Be³⁺ in a harmonic well and in an electric field of 600: a lower bound from the local energy, built term by term

An electron moves at distance r from a nucleus of charge 4 fixed at the origin. A harmonic trap centred on the origin has frequency 80 along z and 0 across. An electric field of 600 is parallel to z. E is the ground-state energy. In atomic units
  H = −∇²/2 + V, with V = −4/r + 600z + 3200z².
A large variational calculation gives E ≈ −1.1231 (computed). The task is to prove a lower bound without a basis set.

The configurations are |z| ≤ r. The lowest state is unique and has no nodes, so it is a function of r and z. With Δ = ∇²,
  |∇r|² = 1, |∇z|² = 1, ∇r·∇z = z/r, Δr = 2/r, Δz = 0.

The local energy of φ = exp(−S) is
  W = Hφ/φ = V + ΔS/2 − |∇S|²/2.
For any state ψ of this form, integration by parts gives ⟨ψ|H − W|ψ⟩ = ∫|∇ψ − ψ∇φ/φ|²/2 ≥ 0, so E ≥ inf W (Barta's inequality). Here S must be finite inside the region. It may have cusps, but no kink across a surface, which would add a delta function to W. W is concave in the coefficients of S, so optimizing them is a convex problem with one constraint for each configuration, and only a few constraints are active. Adding a multiple of f to S changes W at the rate Δf/2 − ∇S·∇f. It can raise the best bound by at most its coefficient times the sum of these rates, weighted by the active constraints' Lagrange multipliers. Limits are for ε → 0⁺. Where W diverges, the constraint is that its leading coefficient is not negative, and the rates are those of that coefficient. The rates use the printed coefficients. Multipliers and optimized values are only computed. The multipliers add up to 1, apart from those where W diverges, and negligible ones are left out. “Proved” means that W ≥ the bound, with its denominators cleared, was verified rigorously for all configurations by Bernstein subdivision. Proved bounds are rounded down, and the gaps and their percentages come from the bounds and E as printed.

Start with S = αr + βz, for which
  W = (α − 4)/r − α²/2 − β²/2 − αβz/r + 600z + 3200z².
With β = 0 and α = 4, E ≥ −37 is proved, which leaves a gap of 36 to the computed E.
At the optimum, the active constraints are:
  (1) r = 1/ε + 0.1, z = −0.1 (far away, at 90° to +z): W → −α²/2 − β²/2 − 28, multiplier 1
  (2) r = ε, z = 0 (at the origin, at 90° to +z): εW → α − 4, multiplier 4
Constraint (1) lies on r = 1/ε + ℓ, z = −ℓ for some ℓ, where
  W → −α²/2 − β²/2 − 600ℓ + 3200ℓ².

Each new term comes from a scan of simple ones, with constants sized from the variational wave function. Every candidate in turn is added, with all the coefficients roughly optimized, and one is picked by how much of the gap it closes, with a penalty for a long Δf. The other candidates shown are sampled afterwards, favouring those that gain, but leaving out any that beat it or nearly tie. Pairs of the candidates shown are tried too, though some may be skipped. A pair is kept only if it looks clearly better than those tried that include the term picked and have no tiny coefficient. The search also tries dropping a term that it added earlier, or changing any constant in it. These tries are reported only when they are adopted.

Round 1. About 40 candidates are tried for a term γf, including these:
  f = r²/(0.1 + r), Δf = 6/(0.1 + r) − 6r/(0.1 + r)² + 2r²/(0.1 + r)³.
  f = z³/(0.3 + r)³, Δf = 6z/(0.3 + r)³ − 24z³/(r(0.3 + r)⁴) + 12z³/(0.3 + r)⁵.
  f = ln(0.1 + r), Δf = 2/(r(0.1 + r)) − 1/(0.1 + r)².
  f = z²/(1 + r)², Δf = 2/(1 + r)² − 12z²/(r(1 + r)³) + 6z²/(1 + r)⁴.
  f = z/(0.3 + r²), Δf = 8r²z/(0.3 + r²)³ − 10z/(0.3 + r²)².
  f = z², Δf = 2.
  f = ln(0.05 + r + z), Δf = 40/(r(1 + 20r + 20z)²).
With all the coefficients optimized again:
  f | rates at (1), (2) | weighted sum | best γ | bound
  r²/(0.1 + r) | −4, 0 | −4 | −0.36 | −35
  z³/(0.3 + r)³ | 0, 0 | 0 | no gain (meaning under about 1% of what is left to gain)
  ln(0.1 + r) | 0, 10 | 40 | 0.035 | −35
  z²/(1 + r)² | 0, 0 | 0 | no gain
  z/(0.3 + r²) | 0, 0 | 0 | no gain
  z² | 1, 0 | 1 | 27 | −11
  ln(0.05 + r + z) | 0, 20 | 80 | 0.015 | −35
Keep z², so that S = αr + βz + γz².
With γ = 27, β = 5.8 and α = 4.4, E ≥ −11.4 is proved, which leaves a gap of 10.
At the optimum, the active constraints are:
  (1) r = 0.156, z = −0.156 (along −z): multiplier 0.41
  (2) r = 1/ε + 0.08, z = −0.08 (far away, at 90° to +z): W → −α²/2 − β²/2 + 4βγ/25 − 8γ²/625 + γ − 688/25, multiplier 0.4
  (3) r = 0.043, z = 0.043 (along +z): multiplier 0.19
Constraint (1) lies on r = ℓ, z = −ℓ for some ℓ, where
  W = (α − 4)/ℓ + γ − 600ℓ + 3200ℓ² − (α − β + 2γℓ)²/2.

Round 2. About 40 candidates are tried for a term δf, including these:
  f = 1/(0.5 + r + z), Δf = −2/(r(0.5 + r + z)²) + 4/(0.5 + r + z)³ + 4z/(r(0.5 + r + z)³).
  f = ln(0.1 + r²), Δf = 6/(0.1 + r²) − 4r²/(0.1 + r²)².
  f = r²/(1 + r), Δf = 6/(1 + r) − 6r/(1 + r)² + 2r²/(1 + r)³.
  f = z²/(0.1 + r), Δf = 2/(0.1 + r) − 6z²/(r(0.1 + r)²) + 2z²/(0.1 + r)³.
  f = ln(0.03 + r²), Δf = 6/(0.03 + r²) − 4r²/(0.03 + r²)².
  f = z/(0.1 + r)², Δf = 6z/(0.1 + r)⁴ − 8z/(r(0.1 + r)³).
With all the coefficients optimized again:
  f | rates at (1), (2), (3) | weighted sum | best δ | bound
  1/(0.5 + r + z) | −26, 0, 25 | −5.9 | −0.13 | −10.3
  ln(0.1 + r²) | 3.4, 0, 19 | 5.0 | 0.14 | −10.4
  r²/(1 + r) | 0.49, −4.4, 1.7 | −1.2 | −1.0 | −10.3
  z²/(0.1 + r) | −7.7, 0, −5.1 | −4.1 | −2.9 | −5.2
  ln(0.03 + r²) | −1.6, 0, 57 | 10 | 0.15 | −9.9
  z/(0.1 + r)² | 110, 0, −1300 | −200 | −0.014 | −9.6
Keep z²/(0.1 + r), so that S = αr + βz + γz² + δz²/(0.1 + r).
With δ = −3, γ = 37.7, β = 6.8 and α = 4.8, E ≥ −5.4 is proved, which leaves a gap of 4.3.
At the optimum, the active constraints are:
  (1) r = 0.353, z = −0.107 (at 108° to +z): multiplier 0.75
  (2) r = 0.045, z = 0.031 (at 46° to +z): multiplier 0.19
  (3) r = 0.31, z = −0.31 (along −z): multiplier 0.06

Round 3. About 35 candidates are tried for a term ηf, including these:
  f = z²/(0.1 + r)², Δf = 2/(0.1 + r)² − 12z²/(r(0.1 + r)³) + 6z²/(0.1 + r)⁴.
  f = z/(0.3 + r)², Δf = 6z/(0.3 + r)⁴ − 8z/(r(0.3 + r)³).
  f = z/(1 + r)², Δf = 6z/(1 + r)⁴ − 8z/(r(1 + r)³).
  f = r²/(0.3 + r), Δf = 6/(0.3 + r) − 6r/(0.3 + r)² + 2r²/(0.3 + r)³.
With all the coefficients optimized again:
  f | rates at (1), (2), (3) | weighted sum | best η | bound
  z²/(0.1 + r)² | 3.4, −15, −28 | −2.0 | −0.11 | −5.1
  z/(0.3 + r)² | 2.0, −140, 10 | −25 | −0.12 | −3.2
  z/(1 + r)² | 0.71, −12, 7.2 | −1.3 | −1.7 | −3.7
  r²/(0.3 + r) | −1.3, 5.1, −11 | −0.67 | −0.80 | −5.0
Keep z/(0.3 + r)², so that S = αr + βz + γz² + δz²/(0.1 + r) + ηz/(0.3 + r)².
With η = −0.12, δ = −2.3, γ = 37.7, β = 7.24 and α = 4.17, E ≥ −3.4 is proved, which leaves a gap of 2.3.
At the optimum, the active constraints are:
  (1) r = 0.226, z = −0.093 (at 114° to +z): multiplier 0.84
  (2) r = 0.25, z = −0.25 (along −z): multiplier 0.07
  (3) r = 0.18, z = 0.18 (along +z): multiplier 0.05
  (4) r = 0.035, z = 0.005 (at 82° to +z): multiplier 0.04
Constraint (3) lies on r = ℓ, z = ℓ for some ℓ, where
  W = (α − 4)/ℓ + γ + 600ℓ + 3200ℓ² + δ/(0.1 + ℓ) − 3δℓ/(0.1 + ℓ)² + δℓ²/(0.1 + ℓ)³ − 4η/(0.3 + ℓ)³ + 3ηℓ/(0.3 + ℓ)⁴ − (α + β + 2γℓ + 2δℓ/(0.1 + ℓ) − δℓ²/(0.1 + ℓ)² + η/(0.3 + ℓ)² − 2ηℓ/(0.3 + ℓ)³)²/2.

Round 4. About 35 candidates are tried for a term ζf, including these:
  f = r²/(0.3 + r).
  f = r²/(1 + r).
  f = z/(0.3 + r²).
  f = z³/r², Δf = 6z/r² − 10z³/r⁴.
With all the coefficients optimized again:
  f | rates at (1), (2), (3), (4) | weighted sum | best ζ | bound
  r²/(0.3 + r) | 1.1, −6.3, −9.7, 7.0 | 0.28 | 0.20 | −3.20
  r²/(1 + r) | 0.77, −3.0, −4.3, 2.5 | 0.32 | 0.73 | −3.09
  z/(0.3 + r²) | 3.8, 33, −63, −23 | 1.4 | 0.42 | −2.91
  z³/r² | −4.1, 22, −34, 11 | −3.2 | −0.085 | −3.05
Keep z/(0.3 + r²), so that S = αr + βz + γz² + δz²/(0.1 + r) + ηz/(0.3 + r)² + ζz/(0.3 + r²).
With ζ = 0.4, η = −0.2, δ = −2, γ = 36.8, β = 6.3 and α = 4.072, E ≥ −2.96 is proved, which leaves a gap of 1.8.
At the optimum, the active constraints are:
  (1) r = 0.266, z = −0.098 (at 112° to +z): multiplier 0.81
  (2) r = 0.038, z = −0.018 (at 118° to +z): multiplier 0.07
  (3) r = 0.144, z = 0.144 (along +z): multiplier 0.07
  (4) r = 0.3, z = −0.3 (along −z): multiplier 0.05

Round 5. About 30 candidates are tried for a term κf, including these:
  f = z²/(0.03 + r²), Δf = 2/(0.03 + r²) − 14z²/(0.03 + r²)² + 8r²z²/(0.03 + r²)³.
  f = ln(0.1 + r − z), Δf = 20/(r(1 + 10r − 10z)²).
  f = 1/(0.5 + r + z).
  f = z²/(0.1 + r)².
  f = z³/(0.1 + r)³, Δf = 6z/(0.1 + r)³ − 24z³/(r(0.1 + r)⁴) + 12z³/(0.1 + r)⁵.
With all the coefficients optimized again:
  f | rates at (1), (2), (3), (4) | weighted sum | best κ | bound
  z²/(0.03 + r²) | 6.2, 33, −91, −38 | −0.94 | −0.16 | −2.88
  ln(0.1 + r − z) | −8.7, 120, 69, −49 | 3.7 | 0.025 | −2.87
  1/(0.5 + r + z) | 2.56, −72.3, 61.5, −13.3 | 0.65 | no gain
  z²/(0.1 + r)² | 4.8, 42, −65, −28 | 0.88 | 0.053 | −2.87
  z³/(0.1 + r)³ | −4.6, −17, −55, 31 | −7.2 | −0.10 | −2.50
Keep z³/(0.1 + r)³, so that S = αr + βz + γz² + δz²/(0.1 + r) + ηz/(0.3 + r)² + ζz/(0.3 + r²) + κz³/(0.1 + r)³.
With κ = −0.1, ζ = 0.5, η = −0.22, δ = −2.1, γ = 36.99, β = 6.33 and α = 4.105, E ≥ −2.55 is proved, which leaves a gap of 1.4.

In all, S = 4.105r + 6.33z + 36.99z² − 2.1z²/(0.1 + r) − 0.22z/(0.3 + r)² + 0.5z/(0.3 + r²) − 0.1z³/(0.1 + r)³
gives E ≥ −2.55. The gap is 4.0% of the first one. Optimized, all the terms give −2.50, and leaving out one that was added earlier would give:
  without z²: −36
  without z²/(0.1 + r): −8.1
  without z/(0.3 + r)²: −4.5
  without z/(0.3 + r²): −3.02